An exciton in one subband of a thick well

The attraction v is the mean of 1/√(r² + z²) over a Gaussian separation z with standard deviation w = 1. In excitonic units the relative motion in the continuum plane has H = −½∇² + V, with V = −v. Enclose E, the lowest level with angular momentum m = 1.

Bounds are rounded outwards (lower ones down, upper ones up), and coefficients so as to lower each tangent and raise the parabola. Gaps and percentages come from the printed numbers.

On radial functions, with measure r dr, H = −½(d²/dr² + (1/r)d/dr) + 0.5/r² + V. Near 0, v ≈ 0.7979 ln(2.119/r), and far out v ≈ 1/r − 0.5/r³. Since V ≥ −1/r, the Coulomb level with no nodes, n = 3/2, gives E ≥ −1²/(2·1.5²) = −2/9. V is convex in 1/r, so it lies above its tangent at r = 2.6, −0.036 − 0.8487/r. Hence E ≥ −0.036 − 0.8487²/(2·1.5²) ≥ −0.1961. V is concave in r², so it lies below the parabola −0.3352 + 0.005859r² that touches at r = 4.3. Its frequency is ω = √0.011718, so E ≤ −0.3352 + 2ω ≤ −0.1187.

The positive function ψ = r (r + 0.56)^(0.2632) exp(−0.61r) has
  Hψ/ψ = V − 0.18605 + 0.21/r + 0.865552/(r + 0.56) + 0.09696288/(r + 0.56)².
Interval arithmetic shows that this exceeds −0.187 everywhere, so by Barta's theorem E does too.
Some values, each from the unrounded v:
r | r·v | V | tangent | parabola | Hψ/ψ
0.1 | 0.244 | −2.44 | −8.52 | −0.335 | 1.01
0.4 | 0.554 | −1.39 | −2.16 | −0.334 | −0.0396
0.9 | 0.765 | −0.850 | −0.979 | −0.330 | −0.165
2 | 0.913 | −0.457 | −0.460 | −0.312 | −0.185
3 | 0.954 | −0.318 | −0.319 | −0.282 | −0.183
4 | 0.972 | −0.243 | −0.248 | −0.241 | −0.182
5 | 0.982 | −0.196 | −0.206 | −0.189 | −0.182
9 | 0.994 | −0.110 | −0.130 | 0.139 | −0.182
20 | 0.999 | −0.0499 | −0.0784 | 2.01 | −0.183

Temple's E ≥ ⟨H⟩ − variance/(ρ − ⟨H⟩) needs a floor ρ under all but one level of m = 1. The tangent at r = 6.4, with n = 5/2, gives −0.0035 − 0.9664²/(2·2.5²) ≥ −0.0783. That is used as ρ. The trial φ = r (1 + 0.82r)exp(−0.82r) has Hφ = r (1.3448 − 0.275684r)exp(−0.82r) + Vφ, so ⟨H⟩ ≈ 0.1681 − 0.3479 = −0.1798, the first term being kinetic, with variance 6.90e-4. Subtracting 6.90e-4/0.102 gives E ≥ −0.1866.

Lehmann's and Ritz's bounds from r (1 + αr)exp(−αr), with a geometric sequence of α chosen afresh in each row. The moments (uncertified) are Ritz's, and the variance is that of the mixture with the highest Temple bound. Gaps are relative to the binding at the best upper bound.
functions | first α | ratio | ⟨r⟩ | ⟨v⟩ | variance | lower | upper | gap/binding | seconds, given the α
1 | 0.82 | – | 3.29 | 0.348 | 6.9e-4 | −0.1866 | −0.1797 | 0.038 | 0.006
2 | 0.75 | 2 | 3.51 | 0.332 | 8.2e-5 | −0.18219 | −0.18147 | 0.0040 | 0.008
3 | 0.75 | 1.5 | 3.58 | 0.327 | 4.3e-5 | −0.18197 | −0.18163 | 0.0019 | 0.009
5 | 0.7 | 1.5 | 3.63 | 0.325 | 3.9e-6 | −0.181805 | −0.181781 | 1.3e-4 | 0.01
8 | 0.3 | 1.5 | 3.65 | 0.324 | 1.5e-7 | −0.1817959 | −0.1817943 | 8.8e-6 | 0.02
12 | 0.3 | 1.5 | 3.65 | 0.324 | 2.8e-9 | −0.181794390 | −0.181794369 | 1.2e-7 | 0.02

So −0.181794390 ≤ E ≤ −0.181794369. Half of the variance comes from r < 1.9 with one function, and from r < 9.5 with 12. Relative to the binding energy, the earlier lower bounds fall short of the best upper one by 22% (Coulomb), 7.9% (tangent) and 2.9% (Barta).

Some low levels:
m, level | tangent | parabola | lower | upper
0, 1 | −0.759 | −0.357 | −0.57611 | −0.57607
1, 1 | −0.1961 | −0.1187 | −0.18180 | −0.18179
0, 2 | −0.1961 | −0.0548 | −0.13752 | −0.13749
2, 1 | −0.0783 | −0.0548 | −0.07689 | −0.07688
1, 2 | −0.0783 | −0.031 | −0.07138 | −0.07137
0, 3 | −0.0783 | −0.01996 | −0.05958 | −0.05950
So 2p lies at least 0.0442 below 2s, with which 1/r makes it degenerate. The first two s levels' upper bounds give binding energies in the ratio 4.2, against 9 for 1/r.